Rydberg blockade on a 20-site patch of the kagome lattice, at detuning Δ = 1

20 atoms sit on a triangular grid of spacing 1 (dots are empty):
   .   .   .   1   .
 .   .   2   3   4   .
   .   .   5   .   6
 .   7   8   9  10  11
   .  12   .  13   .
14  15  16  17  18   .
  19   .  20   .   .
A radius of 1.9 blockades 53 pairs. No such pair may be doubly excited. In units of half the Rabi frequency, H = −Σ σˣᵢ − Δk on the allowed configurations, where k counts excited atoms and Δ = 1. Bound the lowest energy E₀.

Bounds, including those on Hψ/ψ, ⟨k⟩ and the cliques' levels, are rounded outwards (lower ones down, upper ones up). Widths come from the printed bounds.

Keeping the blockade only inside the cliques {1,4}, {2,5,8}, {3,6,9}, {7,12,15}, {10,11,13}, {14,19}, {16}, {17,18,20} enlarges the space, which can only lower the energy. Each clique is then a superatom whose drive grows as √size, with lowest level −(1 + √(1 + 4×3))/2 > −2.303, −(1 + √(1 + 4×2))/2 = −2 and −(1 + √(1 + 4×1))/2 > −1.619, so E₀ ≥ −5×2.303 − 2×2 − 1.619 = −17.134.

Off-diagonal elements are ≤ 0, so E₀ ≥ min Hψ/ψ for any ψ > 0 (Barta). The N(k) configurations with k excitations leave at most F(k) atoms free to be excited. Take ψ = 0.86ᵏ. Then Hψ/ψ (last column) is lowest for an excited set that leaves the most free:
k | N | such a set | its free atoms | F | −k/0.86 − k − 0.86F ≥
0 | 1 | {} | {1…20} | 20 | −17.2
1 | 20 | {1} | {5…20} | 16 | −15.93
2 | 137 | {7,14} | {1,2,3,4,6,9,10,11,13,16,17,18,20} | 13 | −15.51
3 | 405 | {2,4,11} | {7,9,12,14…20} | 10 | −15.09
4 | 546 | {2,4,7,11} | {9,14,16…20} | 7 | −14.68
5 | 331 | {2,4,7,9,11} | {14,16,18,19,20} | 5 | −15.12
6 | 83 | {2,4,7,9,11,14} | {16,18,20} | 3 | −15.56
7 | 13 | {2,4,7,9,11,14,16} | {18} | 1 | −16
8 | 1 | {2,4,7,9,11,14,16,18} | {} | 0 | −17.31
So this ψ gives E₀ ≥ −17.31. From above, ψ = 0.9ᵏ weights the rows by N×0.81ᵏ ≈ 1, 16.2, 89.9, 215, 235, 115, 23.4, 2.97, 0.185. The unrounded weights give ⟨k⟩ ≥ 3.605, so E₀ ≤ −(1 + 2/0.9)⟨k⟩ ≤ −11.61.

Now let ψ be any function of k. Barta gives E₀ ≥ −15.2 if every ratio r(k) = ψ(k+1)/ψ(k) has F(k)r(k) ≤ 15.2 − k − k/r(k−1). Rounding each down:
  r(0) = 15.2/20 → 0.76
  r(1) = (15.2 − 1 − 1/0.76)/16 → 0.805
  r(2) = (15.2 − 2 − 2/0.805)/13 → 0.824
  r(3) = (15.2 − 3 − 3/0.824)/10 → 0.855
  r(4) = (15.2 − 4 − 4/0.855)/7 → 0.931
  r(5) = (15.2 − 5 − 5/0.931)/5 → 0.965
  r(6) = (15.2 − 6 − 6/0.965)/3 → 0.994
  r(7) = (15.2 − 7 − 7/0.994)/1 → 1.157
and finally 15.2 − 8 − 8/1.157 ≈ 0.29 ≥ 0. This is a tridiagonal eigenproblem with squared off-diagonals (k+1)F(k) = 20, 32, 39, 40, 35, 30, 21, 8. Rayleigh's upper bound replaces F(k) by its mean (k+1)N(k+1)/N(k), giving 20, 2²×137/20 ≈ 27.4, 3²×405/137 ≈ 26.6, 4²×546/405 ≈ 21.6, 5²×331/546 ≈ 15.2, 6²×83/331 ≈ 9.03, 7²×13/83 ≈ 7.67, 8²×1/13 ≈ 4.92.

Barta's and Rayleigh's bounds, each optimized separately, with parameters counted after symmetry and widths relative to the 5.1238 that driving provably gains below −8:
  ψ(k), from the two tridiagonal eigenvalues (8 parameters): [−15.1921, −11.8325], 66%
  a factor per excited atom (20 parameters, 0.1 s): [−15.9002, −13.1045], 55%
  × a function of k (27 parameters): [−14.4631, −13.1088], 26%
  × a factor per free atom (47 parameters, 0.7 s): [−13.3474, −13.1221], 4.4%
  × pair factors at distance 2 in the blockade graph (122 parameters, 8 s): [−13.1952, −13.1231], 1.4%
  eigenvector (all 1537 configurations): [−13.1239, −13.1238]

Eigenvectors also give E₀ ≥ −11.844 at Δ = 0.75 and −14.544 at 1.25. By concavity in Δ, the ground state's ⟨k⟩ lies between 4(13.1238 − 11.844) = 5.1192 and 4(14.544 − 13.1238) = 5.6808.